The equation of state of the Hubbard model on a chain with triangles, pentagons and five sites per cell

Spin-½ electrons move on an infinite one-dimensional lattice with sites A, B, C, D and E in each cell. Each cell's bonds, with the far end's cell offset in brackets, are of four types:
  α: A–C, A–D, B–C, B–D
  β: C–D
  γ: D–E, C–E(1)
  δ: D–C(1)
Coordination numbers are 2 for A, B and E, and 5 for C and D.

  H = −Σ_bonds t T_ij + Σ_sites U d_i,

with T_ij = Σ_σ (c†_iσ c_jσ + h.c.), n_i = n_i↑ + n_i↓ and d_i = n_i↑ n_i↓. Here t = 1 and U = 5. Let e(n) be the ground-state energy per site at n electrons per site. What do bounds on it prove about the chemical potential, the charge gap at n = 8/5 and phase separation?

Bounds are rounded outwards (lower ones down, upper ones up), and the lines' intercepts down. Percentages come from the printed numbers.

Lower bounds come from Anderson's argument. In a symmetry-averaged state equivalent terms have equal means, so one cell of H − μ Σ n_i has the same mean as any cluster operator h with the same total coefficient for each type of term. That mean is at least the lowest level of h over all particle numbers, or the sum of these if several clusters share h. The equivalent sites are A ~ B and C ~ D. The coefficients are optimized on the sites A0 C0 D0 E0 (I) and A0 C0 D0 C1 (II), and then on D0 A1 B1 C1 D1 E1 C2 E2, there with T_ij and S_i·S_j allowed on further pairs (S_i the spin at i), in 3 s a point. Sites are named by position, so B1 is site B of cell 1. Upper bounds are from matrix-product states of bond dimension up to 56. The gap between the two is given relative to the energy that the upper bound gains over uncorrelated sites, filled at random so as to minimize just the on-site terms.

At n = 8/5, with sites numbered from 1 as listed, the coefficients on four sites, at μ = 6.52, round to
  h on I = −0.7 T_12 − 1.07 T_13 − 0.41 T_23 − 2 T_34 + 5.46 d_1 − 0.14 d_2 + 1.9 d_3 + 5 d_4 − 6.73 n_1 − 0.23 n_2 − 3.41 n_3 − 6.52 n_4.
  h on II = −0.92 T_12 − 1.31 T_13 − 0.59 T_23 − T_34 + 4.54 d_1 − 0.11 d_2 + 4.79 d_3 + 3.56 d_4 − 6.31 n_1 − 0.37 n_2 − 5.42 n_3 − 3.61 n_4.
With 0, 1, 2, … electrons the lowest levels are about 0.00, −7.80, −14.91, −19.81, −22.16, −22.342, −22.345, −22.345, −21.56 on I; 0.00, −7.51, −13.65, −17.31, −19.51, −19.620, −19.627, −19.622, −18.64 on II. The proved minima give e ≥ [−22.3449 − 19.6272 + 6.52 × 8]/5 ≥ 2.037. A separate certificate, not shown, has less rounded coefficients, and its own minima over all particle numbers give 2.038.

The table's other lower bounds, including all those on 8 sites, come from separate certificates that are not shown. Unless stated otherwise, what follows uses the better lower bound in each row. Each certificate holds at every density, as a line of slope μ below e(n).
n | lower bound, 4 sites | lower bound, 8 sites | upper bound | uncorrelated sites | gap | the better bound's line
1/5 | −0.718 | −0.690 | −0.634 | 0 | 8.8% | −0.061 − 3.149n
2/5 | −1.276 | −1.025 | −0.984 | 0 | 4.2% | −0.679 − 0.867n
3/5 | −1.463 | −1.102 | −1.049 | 0 | 5.1% | −1.329 + 0.378n
4/5 | −1.386 | −0.993 | −0.929 | 0 | 6.9% | −1.673 + 0.849n
1 | −1.074 | −0.682 | −0.583 | 0 | 17% | −3.533 + 2.851n
6/5 | −0.337 | 0.057 | 0.133 | 1.000 | 8.8% | −4.979 + 4.196n
7/5 | 0.789 | 0.992 | 1.114 | 2.000 | 14% | −6.052 + 5.031n
8/5 | 2.038 | 2.112 | 2.209 | 3.000 | 12% | −8.482 + 6.621n
9/5 | 3.461 | 3.484 | 3.526 | 4.000 | 8.9% | −10.151 + 7.575n
Exactly, e(0) = 0 and e(2) = 5.

Since e is convex, its slopes on either side of n lie between those of any chords to a lower and a higher density. The best chords give:
  n = 1/5: μ ≥ (−0.690 − 0)/0.2 ≥ −3.45 and μ ≤ (−0.984 + 0.690)/0.2 ≤ −1.47
  n = 2/5: μ ≥ (−1.025 + 0.634)/0.2 ≥ −1.96 and μ ≤ (−1.049 + 1.025)/0.2 ≤ −0.12
  n = 3/5: μ ≥ (−1.102 + 0.984)/0.2 ≥ −0.59 and μ ≤ (−0.929 + 1.102)/0.2 ≤ 0.87
  n = 4/5: μ ≥ (−0.993 + 1.049)/0.2 ≥ 0.28 and μ ≤ (−0.583 + 0.993)/0.2 ≤ 2.05
  n = 1: μ ≥ (−0.682 + 0.929)/0.2 ≥ 1.23 and μ ≤ (0.133 + 0.682)/0.2 ≤ 4.08
  n = 6/5: μ ≥ (0.057 + 0.583)/0.2 ≥ 3.20 and μ ≤ (1.114 − 0.057)/0.2 ≤ 5.29
  n = 7/5: μ ≥ (0.992 − 0.133)/0.2 ≥ 4.29 and μ ≤ (2.209 − 0.992)/0.2 ≤ 6.09
  n = 8/5: μ ≥ (2.112 − 1.114)/0.2 ≥ 4.99 and μ ≤ (3.526 − 2.112)/0.2 ≤ 7.07
  n = 9/5: μ ≥ (3.484 − 2.209)/0.2 ≥ 6.37 and μ ≤ (5 − 3.484)/0.2 ≤ 7.58
The charge gap at n = 8/5, the jump of the slope, is at most 7.07 − 4.99 = 2.08. Chords cannot show that it is positive.

If two densities coexist, e is linear between them. That rules out these pairs, and any that enclose them:
  0 and 2/5: mixed with weights 1/2 and 1/2, they have energy at least −0.513, but e(1/5) ≤ −0.634;
  1/5 and 3/5: mixed with weights 1/2 and 1/2, they have energy at least −0.896, but e(2/5) ≤ −0.984;
  2/5 and 4/5: mixed with weights 1/2 and 1/2, they have energy at least −1.009, but e(3/5) ≤ −1.049;
  3/5 and 1: mixed with weights 1/2 and 1/2, they have energy at least −0.892, but e(4/5) ≤ −0.929;
  4/5 and 6/5: mixed with weights 1/2 and 1/2, they have energy at least −0.468, but e(1) ≤ −0.583;
  1 and 7/5: mixed with weights 1/2 and 1/2, they have energy at least 0.155, but e(6/5) ≤ 0.133;
  7/5 and 9/5: mixed with weights 1/2 and 1/2, they have energy at least 2.238, but e(8/5) ≤ 2.209;
  8/5 and 2: mixed with weights 1/2 and 1/2, they have energy at least 3.556, but e(9/5) ≤ 3.526.

At a given μ the density minimizes e − μn. A line a + sn and a trial value Φ of e − μn then require a + (s − μ)n ≤ Φ.
  At μ = −1 the state with n = 2/5 reaches −0.584, so n ≥ (−0.584 + 0.061)/(−3.149 + 1) ≥ 0.24 and n ≤ (−0.584 + 1.329)/(0.378 + 1) ≤ 0.55.
  At μ = 1 the state with n = 4/5 reaches −1.729, so n ≥ (−1.729 + 1.329)/(0.378 − 1) ≥ 0.64 and n ≤ (−1.729 + 3.533)/(2.851 − 1) ≤ 0.98.
  At μ = 3.5 the state with n = 1 reaches −4.083, so n ≥ (−4.083 + 1.673)/(0.849 − 3.5) ≥ 0.90 and n ≤ (−4.083 + 6.052)/(5.031 − 3.5) ≤ 1.29.
  At μ = 5.5 the state with n = 8/5 reaches −6.591, so n ≥ (−6.591 + 4.979)/(4.196 − 5.5) ≥ 1.23 and n ≤ (−6.591 + 8.482)/(6.621 − 5.5) ≤ 1.69.